Raising a lower bound a few operators at a time: 4 electrons in 6 orbitals of the molecule B=C(O)CO

The molecule C₂H₅BO₂ (SMILES B=C(O)CO, with its heavy atoms numbered from the left). Bond lengths in Å: B–C2 1.39. We keep 4 electrons in 6 localized RHF/6-31G orbitals, and freeze the other 34. Filled in the mean field: 1 = p(O3), 2 = π(B–C2). Empty: 3 = p(B), 4 = π*(B–C2), 5 = outer p(O3), 6 = outer π(B–C2). Outer orbitals lie beyond the valence shells.

Let a_p and b_p remove an up and a down electron from orbital p, and E_pq = a_p†a_q + b_p†b_q. Then H = Σ h_pq E_pq + ½ Σ (pq|rs) (E_pq E_rs − δ_qr E_ps) is defined by these rounded integrals, with h_pq = h_qp and (pq|rs) = (qp|rs) = (rs|pq). Any others are set to zero. That can drop small repulsion integrals, apart from their mean field, which we add to h. With that and the rounding, this H is only a model of the active space. Energies are in millihartree.
h11 = −1812, h22 = −1321, h33 = −955, h44 = −1018, h55 = −463, h66 = −432, h12 = −104, h14 = −63, h15 = 216, h16 = −20, h24 = 179, h25 = −4, h26 = 93, h36 = −1, h45 = 44, h46 = −51, h56 = −96
(11|11) = 750, (11|22) = 265, (11|33) = 199, (11|44) = 284, (11|55) = 628, (11|66) = 256, (22|22) = 429, (22|33) = 360, (22|44) = 426, (22|55) = 259, (22|66) = 376, (33|33) = 490, (33|44) = 376, (33|55) = 194, (33|66) = 335, (44|44) = 446, (44|55) = 272, (44|66) = 378, (55|55) = 566, (55|66) = 251, (66|66) = 357
(14|14) = 24, (15|15) = 145, (23|23) = 12, (24|24) = 124, (26|26) = 53, (34|34) = 14, (45|45) = 16, (46|46) = 61, (56|56) = 13
(11|12) = 14, (11|14) = 94, (11|15) = −192, (11|16) = 20, (11|24) = −67, (11|25) = 12, (11|26) = −16, (11|45) = −59, (11|46) = 27, (11|56) = −43, (22|14) = −26, (22|15) = −12, (22|24) = −44, (22|25) = −20, (22|26) = −62, (22|45) = 23, (22|46) = 11, (22|56) = 27, (33|12) = −13, (33|14) = −29, (33|16) = 11, (33|24) = 64, (33|26) = −65, (33|45) = 13, (33|46) = −53, (33|56) = 12, (44|14) = −24, (44|15) = −24, (44|24) = −37, (44|25) = −20, (44|26) = −82, (44|45) = 23, (44|56) = 25, (55|12) = 13, (55|14) = 72, (55|15) = −141, (55|16) = 16, (55|24) = −65, (55|26) = −13, (55|45) = −45, (55|46) = 26, (55|56) = −34, (66|14) = −19, (66|15) = −11, (66|24) = −21, (66|25) = −13, (66|26) = −47, (66|45) = 16, (66|56) = 20
(12|24) = −21, (12|46) = 11, (14|15) = −41, (14|45) = −15, (14|56) = −14, (15|16) = −18, (15|45) = 33, (15|46) = −10, (15|56) = 20, (23|34) = 12, (24|25) = 13, (24|45) = −10, (24|46) = −71, (24|56) = −14, (25|26) = 10, (25|46) = −10, (26|45) = −12, (45|56) = 11

E₀ is the lowest energy of this finite-basis H for 4 electrons with total spin 0. ⟨H⟩ is linear in the moments γ_pq = ⟨E_pq⟩ and Γ(pq|rs) = ⟨E_pq E_rs⟩ − δ_qr γ_ps, the spin-free one- and two-electron reduced density matrices (RDMs). As H is real, we can take the state to be real, with γ_pq = γ_qp and Γ(pq|rs) = Γ(rs|pq) = Γ(qp|sr). Minimizing ⟨H⟩ over all values of the moments that meet a chosen set of necessary conditions is a semidefinite program, and gives a lower bound (the variational 2-RDM method, or bootstrap).

Our operators are the excitations E_pq, the triplet excitations M_pq = √6 b_p†a_q, the singlet pairs S_pq = b_q a_p + b_p a_q, the triplet pairs T_pq = √6 a_q a_p, the hole pairs S† and T†, and c_p = √2 a_p and c†. The square roots only clear fractions. Averaging a state over all directions of its spin leaves γ and Γ unchanged, so we always do so, for trial states too. Then γ and Γ determine the averages of our operators' products. Normal ordering gives
⟨E_pq†E_rs⟩ = δ_pr γ_qs + Γ(qp|rs)
⟨M_pq†M_rs⟩ = 3δ_pr γ_qs − Γ(qp|rs) − 2Γ(qs|rp)
⟨S_pq†S_rs⟩ = Γ(pr|qs) + Γ(ps|qr)
⟨T_pq†T_rs⟩ = Γ(pr|qs) − Γ(ps|qr)

The N-representability conditions that we impose are:
- Sum rules, two for the number of electrons and one for the total spin: Σ γ_pp = 4, Σ_r Γ(pq|rr) = 3γ_pq and Σ_r Γ(pr|rq) = 0.
- Box bounds: 0 ≤ γ_pp ≤ 2, 0 ≤ Γ(pp|qq) ≤ 4, and any other γ is within ±1 and Γ within ±2.
- ⟨A†A⟩ ≥ 0 for each single operator A above.
- The square O†O has ⟨O†O⟩ ≥ 0 for every real combination O of the operators in a chosen basis, so that their moment matrix ⟨A†B⟩ is positive semidefinite. It has a block for each type of operator, and the constant 1 counts as type E. Complete blocks give the P (S, T), Q (S†, T†) and G (E, M) conditions.

This H is small enough to diagonalize, so we do that first. To make a trial state, we take the main kets of the exact lowest state, and optimize and round their amplitudes. This trial state, which we don't normalize, gives an upper bound. In its kets, pq creates the singlet pair a_p†b_q† + a_q†b_p†, and pp creates a_p†b_p†.
ψ = 500|11 22⟩ − 95|11 44⟩ − 29|22 55⟩ − 13|11 66⟩ + 12|22 45⟩ − 11|12 44⟩ − 9|22 44⟩ − 8|11 33⟩ − 7|11 26⟩ + 6|44 55⟩ − 5|11 45⟩ − 3|11 56⟩ + 3|22 56⟩ + 2|16 22⟩ − |14 55⟩
Its energy is U ≈ −4063.332, and its correlation energy, counted from its first ket, is 36. The orbitals hold 1.99, 1.93, 0.00, 0.07, 0.01 and 0.00 electrons. By the gap we mean U minus the lower bound, and by a gain or loss a rise or fall of the lower bound. We also solve with complete blocks beforehand, and use that bound and E₀ to judge our progress and decide when to stop.

We start from 36 operators, and add 28 by a quick search that, after each solve, takes the candidate with the highest estimated gain per operator. That gives this basis:
Complete blocks: S†, T†
Block E: E14, E15, E24, E33, E45, E46, E55, E56, E64, E65
Block S: all but S12, S13, S14, S23, S34, S35 and S36
Block T: T23, T34, T35, T36
The bound is then −4108.8.

At each step we look for single operators or small groups that would rule out the current minimizer, and shortlist them, mainly by cheap estimates that use ψ. We try each candidate by solving again, and keep the one that raises the bound most per operator. Those that we show or work through are picked afterwards: the winner, and a sample that favours large gains and violations. Choices are made before rounding, and ties or very near ties are broken arbitrarily. Gains, losses and computed bounds follow from the rounded gaps, so a very small gain or loss shows as zero. Moments, matrix entries, weights and other diagnostics are each rounded from unrounded values, so they can disagree in the last digits, or show as zero when small. Numbers are computed in floating point unless they are called proved. Proved bounds are rounded outwards, and the windows between them come from the printed numbers, as do percentages. By the minimizer we mean the optimal moments, taken near their analytic centre if they aren't unique.

The dual solution is a certificate: it writes ⟨H⟩ as the bound plus nonnegative terms, such as weighted squares. A term's slack is its value in ψ, so the slacks add up to the gap and show where the bound, or ψ, falls short. In a tight certificate, an operator's square can therefore have a large weight only if the operator nearly annihilates ψ. A certificate's split into squares isn't unique, so squares that we quote in different places can come from different splits. If a square averages to −v at the minimizer, forcing it up to zero should raise the bound by about kv²/2, where k is its stiffness. A new operator often gains more than that, since it allows other squares too. One extra solve gives the stiffness of every square: 1/k = gᵀ(∇²Φ)⁻¹g, where g is the gradient of that average with respect to the independent moments, and Φ = −μ Σ log det is the interior-point solver's barrier, summed over the blocks and scalar inequalities, at the central path's point with μ = gap/200.

Step 1. The gap is 45.5. We try 30 candidates, and show 11.
Terms with most slack, taking at most one from each block: the square of S14† + 0.71 S11† − 0.41 S15† + 0.36 S16† + … with weight 94 has 12; the square of S44 + 0.62 S66 − 0.45 S24 + 0.37 S22 + … with weight 55 has 6; the square of T25† + 0.86 T26† + 0.53 T14† + 0.38 T16† + … with weight 12 has 5.
(a) The minimizer has Γ(26|65) = −0.26 (0.00 in ψ; coefficient 0 in ⟨H⟩), γ66 = 0.01, Γ(26|62) = −0.01 and Γ(56|65) = 0.01. For O = E26 + E56,
⟨O†O⟩ = [γ66 + Γ(26|62)] + [γ66 + Γ(56|65)] + 2Γ(26|65) = 0.00 + 0.02 − 0.52 = −0.50, against 0.004 in ψ.
Adding E26 would give the enlarged matrix the lowest eigenvalue −0.30, whose eigenvector's square has stiffness 30, which suggests a gain of 1.4. It gains 5.0.
(b) The minimizer has Γ(24|33) = −0.17 (0.00 in ψ; coefficient 128 in ⟨H⟩, counting every term with this moment), Γ(24|24) = −0.55 (−0.37 in ψ; coefficient 124 in ⟨H⟩), γ22 = 1.79, γ33 = 0.17, γ44 = 0.19, Γ(24|42) = −0.05 and Γ(33|33) = 0.17. For O = E24 + 0.5 E33 + 0.3 E42,
⟨O†O⟩ = [γ44 + Γ(24|42)] + 0.25[γ33 + Γ(33|33)] + 0.09[γ22 + Γ(24|42)] + 1.3Γ(24|33) + 0.6Γ(24|24) = 0.140 + 0.085 + 0.157 − 0.221 − 0.330 = −0.169, against 0.025 in ψ.
Adding E42 would give eigenvalue −0.16 and stiffness 560, so we expect 7.2. It gains 12.6.
(c) The minimizer has Γ(15|45) = −0.26 (0.00 in ψ; coefficient 66 in ⟨H⟩), Γ(11|44) = 0.26, Γ(14|41) = −0.06 and Γ(55|55) = 0.02. For O = S55 + 0.9 S14,
⟨O†O⟩ = 2Γ(55|55) + 0.81[Γ(11|44) + Γ(14|41)] + 3.6Γ(15|45) = 0.04 + 0.16 − 0.94 = −0.74, against 0.068 in ψ.
Adding S14 would give eigenvalue −0.56 and stiffness 63, so we expect 10. It gains 14.0.
Gains from other candidates: E36 → 0.7; M25 and M26 → 8.1; M53 and M56 → 0.1; S23 → 1.8; T13 → 7.2; T26 → 1.7; T46 → 0.0; c3 and c6 → 1.9.
We keep S14, which takes a singlet pair from p(O3) and π*(B–C2). The new certificate has S14 in the square of S16 + 0.82 S14 − 0.52 S24 + 0.48 S55 + …, with weight 25, and its cross terms with S14 supply 39 of the coefficient 66 of Γ(15|45) in ⟨H⟩.

Step 2. The gap is 31.5. We try 30 candidates, and show 10.
Terms with most slack: the square of S44 + 0.64 S66 − 0.48 S24 + 0.36 S22 + … with weight 54 has 5; the square of E55 − 0.86 E24 + 0.85 E46 − 0.69 E33 + … with weight 65 has 4.4.
The off-diagonal moments that lower the minimizer's energy most, relative to ψ, are Γ(24|33) = −0.15 (0.00 in ψ; coefficient 128 in ⟨H⟩), Γ(24|24) = −0.52 (−0.37 in ψ; coefficient 124 in ⟨H⟩), Γ(11|56) = 0.17 (0.00 in ψ; coefficient −86 in ⟨H⟩) and Γ(26|33) = 0.11 (0.00 in ψ; coefficient −130 in ⟨H⟩).
The minimizer has Γ(34|46) = 0.62 (0.00 in ψ; coefficient 0 in ⟨H⟩), Γ(36|44) = −0.61 (0.00 in ψ; coefficient 0 in ⟨H⟩), Γ(33|44) = 0.06, Γ(34|43) = −0.06, Γ(44|66) = 0.01 and Γ(46|64) = 0.01. For O = T34 − T46,
⟨O†O⟩ = [Γ(33|44) − Γ(34|43)] + [Γ(44|66) − Γ(46|64)] − 2[Γ(34|46) − Γ(36|44)] = 0.12 + 0.00 − 2.46 = −2.34, against 0 in ψ.
Adding T46 would give eigenvalue −1.2 and stiffness 0.14, so we expect 0.1. It gains 0.0.
Other candidates:
add | lowest eigenvector of the enlarged matrix | eigenvalue −v | eigenvector's square in ψ | k | kv²/2 | gain
E21 | 0.6 E21 + 0.5 E55 + 0.4 E65 + 0.4 E46 + … | −0.14 | 0.034 | 120 | 1.2 | 2.8
E42 | 0.7 E24 + 0.4 E33 − 0.3 E55 + 0.3 E42 + … | −0.13 | 0.037 | 600 | 5.1 | 12.3
E62 | 0.8 E45 − 0.5 E65 − 0.3 E15 − 0.3 E62 + … | −0.18 | 0.19 | 65 | 1.1 | 2.1
M25, M26 | 0.7 M26 − 0.7 M25 | −0.19 | 0.002 | 250 | 4.5 | 6.9
M53, M56 | 0.7 M56 − 0.7 M53 | −3.6 | <0.01 | 0.074 | 0.5 | 0.1
S13 | 0.7 S16 − 0.7 S13 + 0.1 S66 + 0.04 S14 + … | −0.87 | 0.001 | 3.2 | 1.2 | 1.7
S23 | 0.7 S23 − 0.7 S26 + 0.1 S66 − 0.07 S46 + … | −1.0 | <0.01 | 3.1 | 1.6 | 1.8
T13 | 0.7 T36 − 0.7 T13 + 0.2 T23 − 0.1 T34 + … | −0.40 | 0.001 | 36 | 2.9 | 4.5
T26 | 0.7 T26 − 0.7 T23 − 0.1 T35 + 0.07 T34 + … | −2.7 | <0.01 | 0.44 | 1.6 | 1.6
We keep E42, which moves an electron from π(B–C2) to π*(B–C2). To see why E24 and E42 go together, note that E24|11 44⟩ = E42|11 22⟩. These kets have amplitudes −95 and 500 in ψ, so they cancel in E24 + 0.19 E42. Its square averages to 0.0012 in ψ, against 0.071 for E24 alone. The new certificate has E42 in the square of E24 − 0.74 E46 + 0.56 E33 + 0.22 E42 + …, with weight 106, and its cross terms with E42 supply 46 of the coefficient 124 of Γ(24|24) in ⟨H⟩.

Step 3. The gap is 19.18. We try 29 candidates, and show 9.
Slack in each block or other part of the certificate, leaving out any that rounds to zero: box bounds 2.0, single operators 0.7, E 3.1, S 5.5, S† 2.9, T† 5.0.
Terms with most slack: the square of T26† + T25† + 0.96 T14† + 0.7 T15† + … with weight 6.7 has 2.7; the square of S55 − 0.71 S15 − 0.53 S45 − 0.33 S56 + … with weight 104 has 2.0; 2.0(1 − γ36) has 2.0.
Off the diagonal, the energy is lowered most by Γ(11|24) = 0.09 (0.00 in ψ; coefficient −134 in ⟨H⟩), Γ(15|15) = −0.19 (−0.12 in ψ; coefficient 145 in ⟨H⟩), Γ(11|14) = −0.05 (0.00 in ψ; coefficient 188 in ⟨H⟩) and Γ(26|45) = 0.32 (0.00 in ψ; coefficient −24 in ⟨H⟩).
The minimizer has Γ(34|46) = 0.66 (0.00 in ψ; coefficient 0 in ⟨H⟩), Γ(36|44) = −0.66 (0.00 in ψ; coefficient 0 in ⟨H⟩), Γ(33|44) = 0.02, Γ(34|43) = −0.02, Γ(44|66) = 0.00 and Γ(46|64) = 0.00. For O = T34 − T46,
⟨O†O⟩ = [Γ(33|44) − Γ(34|43)] + [Γ(44|66) − Γ(46|64)] − 2[Γ(34|46) − Γ(36|44)] = 0.04 + 0.00 − 2.64 = −2.60, against 0 in ψ.
Adding T46 would give eigenvalue −1.3 and stiffness 0.11, so we expect 0.09. It gains 0.00.
Other candidates:
add | eigenvector | −v | in ψ | k | kv²/2 | gain
E16 | 0.7 E16 + 0.4 E56 + 0.4 E33 + 0.3 E15 + … | −0.18 | 0.001 | 82 | 1.3 | 5.05
E43 | 0.7 E46 − 0.7 E43 + … | −1.6 | <0.01 | 0.26 | 0.33 | 0.18
E63 | 0.7 E63 + 0.7 E55 − 0.3 E33 + 0.1 E14 + … | −0.79 | 0.008 | 0.26 | 0.08 | 0.00
M53, M56 | 0.7 M56 − 0.7 M53 | −3.7 | <0.01 | 0.056 | 0.38 | 0.01
S13 | 0.7 S16 − 0.7 S13 + 0.06 S66 + … | −1.0 | <0.01 | 5.6 | 2.8 | 1.90
T13 | 0.7 T13 − 0.7 T36 + 0.1 T34 − 0.1 T23 + … | −0.25 | 0.001 | 61 | 1.9 | 2.88
T13, T16 | 0.7 T16 − 0.7 T13 + 0.09 T36 − 0.06 T34 + … | −3.0 | <0.01 | 0.88 | 4.0 | 4.88
T26 | 0.7 T26 − 0.7 T23 − 0.05 T36 − 0.05 T35 + … | −2.8 | <0.01 | 0.62 | 2.4 | 1.76
We keep E16, which moves an electron from outer π(B–C2) to p(O3). Since E16 takes an electron from the nearly empty outer π(B–C2), it nearly annihilates ψ, and its square averages to only 0.0001 there. The new certificate has E16 in the square of E15 + 0.9 E16 + 0.4 E33 − 0.35 E14 + …, with weight 43, and its cross terms with E16 supply −28 of the coefficient −102 of γ46 in ⟨H⟩.

Step 4. The gap is 14.13. We try 30 candidates, and show 7.
Terms with most slack: 2.0(1 − γ36) has 2.0; the square of S55 − 0.83 S15 − 0.45 S45 − 0.31 S56 + … with weight 137 has 1.6; the square of S11† + 0.53 S14† − 0.36 S15† − 0.35 S22† + … with weight 108 has 1.5.
(a) The minimizer has Γ(26|65) = −0.062 (0.00 in ψ; coefficient 0 in ⟨H⟩), γ66 = 0.007, Γ(26|62) = 0.00 and Γ(56|65) = 0.00. For O = E26 + E56,
⟨O†O⟩ = [γ66 + Γ(26|62)] + [γ66 + Γ(56|65)] + 2Γ(26|65) = 0.007 + 0.007 − 0.124 = −0.110, against 0.004 in ψ.
Adding E26 would give eigenvalue −0.082 and stiffness 270, so we expect 0.91. It gains 2.98.
(b) The minimizer has Γ(22|36) = 1.94 (0.00 in ψ; coefficient 0 in ⟨H⟩), Γ(23|62) = −0.98 (0.00 in ψ; coefficient 0 in ⟨H⟩), Γ(22|33) = 0.01, Γ(22|66) = 0.00 and Γ(23|32) = −0.01. For O = T23 − T26,
⟨O†O⟩ = [Γ(22|33) − Γ(23|32)] + [Γ(22|66) − Γ(26|62)] − 2[Γ(22|36) − Γ(23|62)] = 0.02 + 0.00 − 5.84 = −5.82, against less than 0.01 in ψ.
Adding T26 would give eigenvalue −2.9 and stiffness 0.76, so we expect 3.2. It gains 1.82.
Gains from other candidates: E12 → 2.48; E25 → 2.69; E36 → 0.61; E63 → 0.00; S13 → 1.94.
We keep E26, which moves an electron from outer π(B–C2) to π(B–C2). Since E26 takes an electron from the nearly empty outer π(B–C2), it nearly annihilates ψ, and its square averages to only 0.0021 there. The new certificate has E26 in the square of E46 − 0.73 E26 + 0.49 E45 + 0.34 E16 + …, with weight 49.

Step 5. The gap is 11.15. We try 31 candidates, and show 8.
(a) The minimizer has Γ(34|46) = 0.69 (0.00 in ψ; coefficient 0 in ⟨H⟩), Γ(36|44) = −0.68 (0.00 in ψ; coefficient 0 in ⟨H⟩), Γ(33|44) = 0.01, Γ(34|43) = −0.01, Γ(44|66) = 0.00 and Γ(46|64) = 0.00. For O = T34 − T46,
⟨O†O⟩ = [Γ(33|44) − Γ(34|43)] + [Γ(44|66) − Γ(46|64)] − 2[Γ(34|46) − Γ(36|44)] = 0.02 + 0.00 − 2.74 = −2.72, against 0 in ψ.
Adding T46 would give eigenvalue −1.4 and stiffness 0.075, so we expect 0.07. It gains 0.00.
(b) The minimizer has Γ(22|36) = 1.91 (0.00 in ψ; coefficient 0 in ⟨H⟩), Γ(23|62) = −0.94 (0.00 in ψ; coefficient 0 in ⟨H⟩), Γ(22|33) = 0.01, Γ(22|66) = 0.00, Γ(23|32) = −0.01 and Γ(26|62) = 0.00. For O = T23 − T26,
⟨O†O⟩ = [Γ(22|33) − Γ(23|32)] + [Γ(22|66) − Γ(26|62)] − 2[Γ(22|36) − Γ(23|62)] = 0.02 + 0.00 − 5.70 = −5.68, against less than 0.01 in ψ.
Adding T26 would give eigenvalue −2.8 and stiffness 1.1, so we expect 4.3. It gains 1.83.
(c) The minimizer has Γ(11|36) = 1.98 (0.00 in ψ; coefficient 0 in ⟨H⟩), Γ(11|33) = 0.02, Γ(11|66) = 0.00, Γ(13|31) = 0.00, Γ(13|61) = −0.99 and Γ(16|61) = 0.00. For O = S13 − S16,
⟨O†O⟩ = [Γ(11|33) + Γ(13|31)] + [Γ(11|66) + Γ(16|61)] − 2[Γ(11|36) + Γ(13|61)] = 0.02 + 0.00 − 1.98 = −1.96, against less than 0.01 in ψ.
Adding S13 would give eigenvalue −1.0 and stiffness 13, so we expect 6.5. It gains 1.96.
Gains from other candidates: E25 → 1.50; E63 → 0.00; M53 and M56 → 0.00; S23 → 1.89; T13 and T16 → 3.27.
We keep S13, which takes a singlet pair from p(O3) and p(B).

Step 6. The gap is 9.19. We try 31 candidates, and show 12.
Terms with most slack: the square of S11† + 0.85 S14† + 0.75 S16† − 0.38 S22† + … with weight 42 has 1.2; the square of S55 − 0.78 S15 − 0.5 S45 − 0.4 S56 + … with weight 148 has 1.1.
(a) The minimizer has Γ(13|32) = −0.032 (0.000 in ψ; coefficient 0 in ⟨H⟩), Γ(12|33) = 0.014 (0.000 in ψ; coefficient −26 in ⟨H⟩), Γ(11|33) = 0.019, Γ(13|31) = 0.003, Γ(22|33) = 0.007 and Γ(23|32) = −0.007. For O = T13 − T23,
⟨O†O⟩ = [Γ(11|33) − Γ(13|31)] + [Γ(22|33) − Γ(23|32)] − 2[Γ(12|33) − Γ(13|32)] = 0.016 + 0.014 − 0.092 = −0.062, against 0.0015 in ψ.
Adding T13 would give eigenvalue −0.055 and stiffness 460, so we expect 0.70. It gains 1.29.
(b) The minimizer has Γ(25|46) = −0.20 (0.00 in ψ; coefficient −20 in ⟨H⟩), γ44 = 0.08, γ55 = 0.01, Γ(25|52) = 0.00 and Γ(46|64) = 0.00. For O = E25 + 0.8 E64,
⟨O†O⟩ = [γ55 + Γ(25|52)] + 0.64[γ44 + Γ(46|64)] + 1.6Γ(25|46) = 0.01 + 0.05 − 0.32 = −0.26, against 0.047 in ψ.
Adding E25 would give eigenvalue −0.17 and stiffness 52, so we expect 0.75. It gains 1.50.
Gains from other candidates: E12 → 0.58; E51 → 1.48; E62 → 0.73; M26 and M54 → 0.47; M45 and M55 → 1.21; M55 and M56 → 1.30; S12 → 0.55; S34 → 0.26; T24 and T56 → 0.62; T56 → 0.00.
We keep E25, which moves an electron from outer p(O3) to π(B–C2).

Step 7. The gap is 7.69. We try 32 candidates, and show 8.
(a) The minimizer has Γ(15|54) = 0.0069 (0.000 in ψ; coefficient 66 in ⟨H⟩), Γ(15|15) = −0.153 (−0.12 in ψ; coefficient 145 in ⟨H⟩), γ11 = 1.98, γ55 = 0.0119, Γ(15|45) = 0.001, Γ(15|51) = 0.0003 and Γ(45|54) = −0.004. For O = E15 − 0.6 E45 + 0.1 E51,
⟨O†O⟩ = [γ55 + Γ(15|51)] + 0.36[γ55 + Γ(45|54)] + 0.01[γ11 + Γ(15|51)] − 1.2Γ(15|54) + 0.2Γ(15|15) − 0.12Γ(15|45) = 0.0122 + 0.0028 + 0.0198 − 0.0083 − 0.0306 − 0.0001 = −0.0042, against 0.0080 in ψ.
Adding E51 would give eigenvalue −0.010 and stiffness 4500, so we expect 0.23. It gains 0.89.
(b) The minimizer has Γ(33|34) = 0.11 (0.00 in ψ; coefficient 0 in ⟨H⟩), Γ(33|33) = 0.02, Γ(33|44) = 0.01 and Γ(34|43) = −0.01. For O = S34 − 0.9 S33,
⟨O†O⟩ = [Γ(33|44) + Γ(34|43)] + 1.62Γ(33|33) − 3.6Γ(33|34) = 0.00 + 0.03 − 0.40 = −0.37, against 0.001 in ψ.
Adding S34 would give eigenvalue −0.28 and stiffness 0.019, so we expect less than 0.01. It gains 0.14.
Gains from other candidates: M33, M34 and M43 → 0.00; M45 and M55 → 1.03; S12 → 0.64; T13 → 0.76; T26 → 0.00; c3 and c6 → 0.02.
We keep E51, which moves an electron from p(O3) to outer p(O3). Note that E15|22 55⟩ = E51|11 22⟩. These kets have amplitudes −29 and 500 in ψ, so they cancel in E15 + 0.058 E51. Its square averages to 0.0012 in ψ, against 0.0079 for E15 alone. The new certificate has E51 in the square of E15 − 0.32 E45 − 0.16 E14 + 0.08 E51 + …, with weight 181, and its cross terms with E51 supply 29 of the coefficient 145 of Γ(15|15) in ⟨H⟩.

Step 8. The gap is 6.80. We try 32 candidates.
Slack by part: single operators 1.0, E 1.2, S 2.0, S† 2.3, T† 0.3.
Terms with most slack: the square of S16† + 0.93 S15† + 0.87 S11† + 0.81 S14† + … with weight 27 has 1.1; the square of S55 − 0.94 S15 − 0.78 S45 − 0.42 S56 + … with weight 77 has 0.7.
Off the diagonal, the energy is lowered most by Γ(11|14) = −0.030 (0.000 in ψ; coefficient 188 in ⟨H⟩), Γ(15|15) = −0.147 (−0.116 in ψ; coefficient 145 in ⟨H⟩) and Γ(11|15) = 0.010 (0.000 in ψ; coefficient −384 in ⟨H⟩).
As a check, we then solve for each operator not yet in block E, with these gains: the constant → 0.14; E11 → 0.15; E12 → 0.18; E13 → 0.00; E21 → 0.25; E22 → 0.15; E23 → 0.00; E31 → 0.00; E32 → 0.00; E34 → 0.00; E35 → 0.00; E36 → 0.00; E41 → 0.76; E43 → 0.00; E44 → 0.04; E52 → 0.18; E53 → 0.00; E54 → 0.28; E61 → 0.10; E62 → 0.13; E63 → 0.00; E66 → 0.28.
And for each not yet in block S: S12 → 0.68; S23 → 0.02; S34 → 0.12; S35 → 0.02; S36 → 0.07.
And for each not yet in block T: T12 → 0.00; T13 → 0.49; T14 → 0.00; T15 → 0.00; T16 → 0.00; T24 → 0.00; T25 → 0.00; T26 → 0.00; T45 → 0.00; T46 → 0.00; T56 → 0.00.
The best of these is also the best of our candidates. We keep E41, which moves an electron from p(O3) to π*(B–C2).

Step 9. The gap is 6.04. We try 32 candidates, and show 7.
add | eigenvector | −v | in ψ | k | kv²/2 | gain
E21 | 0.5 E24 − 0.5 E46 − 0.4 E25 − 0.2 E21 + … | −0.0038 | 0.0048 | 2900 | 0.02 | 0.23
E22 | 0.6 E15 − 0.5 E26 + 0.4 E16 − 0.03 E22 + … | −0.0028 | 0.0031 | 29000 | 0.11 | 0.22
S12 | 0.7 S44 + 0.5 S55 − 0.3 S16 − 0.08 S12 + … | −0.011 | 0.0054 | 2600 | 0.16 | 0.50
S34 | 0.7 S34 − 0.5 S33 + 0.4 S44 + 0.2 S24 + … | −0.20 | 0.004 | 0.015 | <0.01 | 0.14
S36 | 0.7 S36 − 0.5 S33 − 0.3 S26 + 0.2 S46 + … | −0.081 | 0.0024 | 0.030 | <0.01 | 0.08
T13 | 0.7 T13 + 0.5 T34 − 0.5 T23 + 0.2 T35 + … | −0.022 | 0.0007 | 880 | 0.21 | 0.51
T24 | 0.7 T24 + 0.7 T34 + 0.08 T35 + 0.05 T23 + … | −0.12 | 0.004 | 0.21 | <0.01 | 0.00
We keep T13, which takes a triplet pair from p(O3) and p(B). The new certificate has T13 in the square of T34 − 0.82 T23 + 0.66 T13 + 0.2 T35 + …, with weight 24, and its cross terms with T13 supply −32 of the coefficient −58 of Γ(14|33) in ⟨H⟩.

Step 10. The gap is 5.53. We try 32 candidates, and show 12.
(a) The minimizer has Γ(24|24) = −0.373 (−0.365 in ψ; coefficient 124 in ⟨H⟩) and Γ(14|24) = 0.055 (0.042 in ψ; coefficient 0 in ⟨H⟩). For A = S44, B = S22, C = S12 and D = S11,
⟨A†A⟩ = 2Γ(44|44) = 0.1483
⟨A†B⟩ = 2Γ(24|24) = −0.746, ⟨B†B⟩ = 2Γ(22|22) = 3.83
⟨A†C⟩ = 2Γ(14|24) = 0.110, ⟨B†C⟩ = 2Γ(12|22) = 0.02, ⟨C†C⟩ = Γ(11|22) + Γ(12|21) = 1.91
⟨A†D⟩ = 2Γ(14|14) = −0.108, ⟨B†D⟩ = 2Γ(12|12) = 0.01, ⟨C†D⟩ = 2Γ(11|12) = 0.03, ⟨D†D⟩ = 2Γ(11|11) = 3.96
So O = A + 0.2B − 0.06C + 0.03D has ⟨O†O⟩ = −0.0066, against 0.0018 in ψ.
Adding S12 would give eigenvalue −0.014 and stiffness 2100, so we expect 0.21. It gains 0.70.
(b) The minimizer has γ56 = 0.006 (0.000 in ψ; coefficient −192 in ⟨H⟩) and Γ(55|55) = 0.010 (0.007 in ψ). For A = M55 and B = M56,
⟨A†A⟩ = 3γ55 − 3Γ(55|55) = 0.002
⟨A†B⟩ = 3γ56 − 3Γ(55|56) = 0.022, ⟨B†B⟩ = 3γ66 − 2Γ(55|66) − Γ(56|65) = 0.008
So O = A − 0.9B has ⟨O†O⟩ = −0.031, against 0.0068 in ψ.
Adding M55 and M56 would give eigenvalue −0.017 and stiffness 2400, so we expect 0.35. They gain 0.53.
Gains from other candidates: E12 → 0.10; E23 → 0.00; E35 → 0.00; E52 → 0.29; E66 → 0.29; M33 and M56 → 0.36; S34 → 0.00; S35 → 0.00; S36 → 0.33; c3 and c6 → 0.01.
We keep S12, which takes a singlet pair from p(O3) and π(B–C2).

In tables, O combines the new operators, and perhaps some already in the basis, so that its square has a negative average at the minimizer.

Steps 11 to 14, showing only what we keep:
step | gap | add | O | ⟨O†O⟩ | in ψ | gain
11 | 4.83 | M55, M56 | M55 − 0.9 M56 | −0.032 | 0.0068 | 0.54
12 | 4.29 | S36 | S33 + S36 | −1.8 | <0.01 | 0.39
13 | 3.90 | M45 | M55 − 0.9 M45 | −0.010 | 0.0059 | 0.35
14 | 3.55 | M54 | M55 − 0.6 M45 − 0.2 M54 | −0.0076 | 0.0056 | 0.36

Step 15. The gap is 3.19. We try 29 candidates, and show 7.
Slack by part: single operators 0.32, E 0.62, M 0.11, S 1.21, S† 0.79, T 0.02, T† 0.12.
Gains from some candidates: E11 → 0.04; E61 → 0.06; E62 → 0.14; E66 → 0.05; M44 → 0.09; T16 → 0.01; T26 → 0.00.
A larger group can help where its members can't. So when progress is slow, we may also add many of a block's operators at once, and repeatedly drop those that the certificate needs least. Of the groups along the way that are small enough for one step (never over 14) and keep over 15% of the gain that the pruning starts with, we take the one that gains most per operator. Blocks that are hardly violated or lack fewer than four operators are left out. A dash means that the operators added gain too little to be worth pruning, or that pruning left no such group.
block | lowest eigenvalue if complete | missing operators | gain from all | group left by pruning | its gain | per operator
E | −0.068 | 21 | 1.63 | 1, E11, E21 | 0.61 | 0.20
M | −0.12 | 32 | 2.27 | M11, M12, M22 | 0.47 | 0.16
T | −0.13 | 10 | 1.10 | T14, T15, T24, T25 | 0.55 | 0.14
c | −0.011 | 6 | 0.02 | – | – | –
We keep the constant, E11 and E21.

With 18 operators added, the bound is −4065.914 and the gap is 2.582. We stop here to keep the program small.

To judge what completing one block would gain, we can add up kv²/2 over the negative eigenvectors that it would have at the last minimizer:
block | lowest eigenvalue | Σ kv²/2 | gain
E | −0.089 | 0.001 | 1.019
M | −0.15 | <0.001 | 1.900
S | −0.075 | <0.001 | 0.581
T | −0.12 | 0.004 | 0.844
Completing every block, which gives all of P, Q and G, would leave a gap of 0.411. Adding the T1 and T2 conditions as well, ⟨O†O + OO†⟩ ≥ 0 for every cubic O, would leave 0.174.

To see which of the first 14 choices still matter, we take each out of the final basis in turn:
operators | gain when added | loss if removed now
S14 | 14.0 | 6.15
E42 | 12.3 | 2.11
E16 | 5.05 | 0.344
E26 | 2.98 | 0.56
S13 | 1.96 | 1.72
E25 | 1.50 | 0.77
E51 | 0.89 | 0.61
E41 | 0.76 | 0.265
T13 | 0.51 | 0.410
S12 | 0.70 | 0.52
M55, M56 | 0.54 | 1.41
S36 | 0.39 | 0.119
M45 | 0.35 | 0.73
M54 | 0.36 | 0.368

A cheaper search takes the candidate with the highest score per operator at each step, without trying the others. Let −v be the lowest eigenvalue that the candidate's block would have at the minimizer, and s the average in ψ of that eigenvector's square. To offset the factors √6, we divide the violations in blocks M, T and T† by 3 before comparing them. From the same start, each score picks up to 13 operators, and stops sooner if it finds no candidate that fits. These are its picks, and the gap after each:
By the violation v: E53 → 45.2; E43 → 44.5; S36 → 43.7; S34 → 41.1; E35 → 40.8; S35 → 37.8; S14 → 20.54; E26 → 15.54; E25 → 11.81; E16 → 8.76; S23 → 7.16; S13 → 6.85; E42 → 6.13.
By the relative violation v/(v + s): T46 → 45.5; T56 → 42.6; T26 → 40.9; T13 → 32.8; T15 → 31.1; T45 → 29.37; S34 → 29.37; S36 → 28.16; S13 → 26.03; S23 → 23.27; S35 → 20.98; T16 → 14.82; T24 → 12.77.
By their product v²/(v + s): E53 → 45.2; E43 → 44.5; S36 → 43.7; S34 → 41.1; E35 → 40.8; S35 → 37.8; S14 → 20.54; E26 → 15.54; E25 → 11.81; E16 → 8.76; S23 → 7.16; S13 → 6.85; E42 → 6.13.
The search above left 3.90 after 13 operators.

The sum-of-squares certificate for the conditions that we chose, rounded to rational numbers and verified in exact arithmetic, proves E₀ ≥ −4065.914. These are some of its main squares:
weight | operator | slack
286 | S55 − 0.5 S45 − 0.27 S56 − 0.2 S15 + … | 0.09
192 | E15 + 0.21 E25 − 0.08 E45 + 0.07 E33 + … | 0.09
134 | S66 + 0.23 S44 + 0.16 S45 + 0.08 S22 + … | 0.09
129 | S11† − 0.65 S15† + 0.34 S14† + 0.11 S16† + … | 0.16
88 | E24 − 0.51 E55 − 0.41 E11 + 0.8 + … | 0.09
62 | S22† − 0.54 S24† + 0.19 S44† − 0.17 S14† + … | 0.29
The sum E11 + E55 counts the electrons in p(O3) and outer p(O3) together, and that number fluctuates much less than its parts: its variance is 0.0036 in ψ, against 0.015 for E55 alone.

With the trial state, we have proved −4065.914 ≤ E₀ ≤ −4063.331, a window of 2.583, or 7.2% of ψ's correlation energy. Our earlier diagonalization gave E₀ ≈ −4063.505, so the lower bound is off by 2.409 and the upper by 0.174.